Two electrons and a repulsive charge in a hard sphere of radius 4

In atomic units two electrons have H = −½∇₁² − ½∇₂² + 1/r₁ + 1/r₂ + 1/r₁₂, in the continuum ball r < 4, with ψ = 0 at its wall. Enclose E, the lowest ¹S level.

Bounds are rounded outwards (lower ones, floors and orbital energies down, and upper ones and Ritz values up). Gaps and differences come from the printed numbers.

Inside the ball 1/r₁₂ ≥ 0.125, which leaves independent electrons. Their orbitals, bounded by local energies and named as in hydrogen, put floors under the first levels. The last column is an estimate from above, from the largest basis below.
level | orbitals | their energies | floor | Ritz value
1 | 1s 1s | 0.8431, 0.8431 | 1.8112 | 2.0230
2 | 2p 2p | 1.0761, 1.0761 | 2.2772 | 2.5736
3 | 1s 2s | 0.8431, 1.9557 | 2.9238 | 3.1911
4 | 3d 3d | 1.4395, 1.4395 | 3.0040 | 3.3241
5 | 2p 3p | 1.0761, 2.4370 | 3.6381 | 3.9784
Given a floor ρ under level 2, Temple's inequality is E ≥ ⟨H⟩ − variance/(ρ − ⟨H⟩) for ⟨H⟩ < ρ. Lehmann's method optimizes it, and can use any later floor that exceeds the previous level's Ritz value, as at levels 2, 3 and 5.

Let x₁, x₂ and x₁₂ be the distances in units of the radius. Trial functions are (1 − x₁)(1 − x₂) times a polynomial Q in them.
Q = 1 has, in the unit ball, ⟨−½∇₁²⟩ = 5, ⟨1/x₁⟩ = 5/2 and ⟨1/x₁₂⟩ = 25/14. In H these count 0.125, 0.5 and 0.25 times, for both electrons. So ⟨H⟩ ≈ 0.62500 + 1.25000 + 0.44643, and E ≤ 2.3215. That is above the floor 2.2772, so Temple's bound is void.
Q = −1 + 2(x₁ + x₂) + 2x₁₂ has ⟨−½∇₁²⟩ = 19107/3118, ⟨1/x₁⟩ = 6169/3118 and ⟨1/x₁₂⟩ = 12013/9354. So ⟨H⟩ ≈ 0.76600 + 0.98926 + 0.32107, and E ≤ 2.0764. With variance 0.2699, Temple subtracts 0.2699/0.2009: E ≥ 0.73, which is weaker than level 1's floor.
Q = −1 + 3(x₁ + x₂) + x₁₂ − 4(x₁² + x₂²) + 4x₁x₂ + (x₁x₁₂ + x₂x₁₂) has ⟨−½∇₁²⟩ = 221431/36108, ⟨1/x₁⟩ = 446243/234702 and ⟨1/x₁₂⟩ = 298403/234702. So ⟨H⟩ ≈ 0.76656 + 0.95066 + 0.31785, and E ≤ 2.0351. With variance 0.1012, Temple subtracts 0.1012/0.2421: E ≥ 1.617, which is weaker than level 1's floor.

All Q up to a given degree, with gaps relative to ⟨1/r₁₂⟩ ≈ 0.302:
degree | functions | level whose floor is used | Lehmann lower | Ritz upper | relative gap | seconds, given the integrals
0 | 1 | – | no bound | 2.3215 | – | 0.002
1 | 3 | 2 | 0.9 | 2.076 | 3.9 | 0.006
2 | 7 | 2 | 1.78 | 2.034 | 0.84 | 0.01
3 | 13 | 3 | 2.010 | 2.0242 | 0.047 | 0.01
4 | 22 | 5 | 2.02239 | 2.023012 | 0.0021 | 0.01
5 | 34 | 5 | 2.022844 | 2.022935 | 3.0e-4 | 0.02
7 | 70 | 5 | 2.02292263 | 2.022923336 | 2.3e-6 | 0.02
9 | 125 | 5 | 2.022923267 | 2.0229232859 | 6.3e-8 | 0.03
11 | 203 | 5 | 2.0229232817 | 2.0229232854 | 1.2e-8 | 0.06
The first of these printed bounds to beat the floor 1.8112 is at degree 3.

At degree 5, keeping only some powers of x₁₂, with the best Ritz value standing for E:
powers | functions | Lehmann | Ritz | E − Lehmann | Ritz − E
0 only | 12 | 1.73 | 2.070 | 0.29 | 0.047
0, 2, 4 | 20 | 2.0150 | 2.02366 | 0.0079 | 7.4e-4
0, 1 | 21 | 2.0203 | 2.02326 | 0.0026 | 3.4e-4

The best function's kinetic energy is 0.7881, and the central charge contributes 0.9333 (uncertified). As the radius varies:
radius | lower | upper
2.4 | 4.189271 | 4.189272
3.2 | 2.767405 | 2.767406
4 | 2.022923 | 2.022924
4.8 | 1.573393 | 1.573394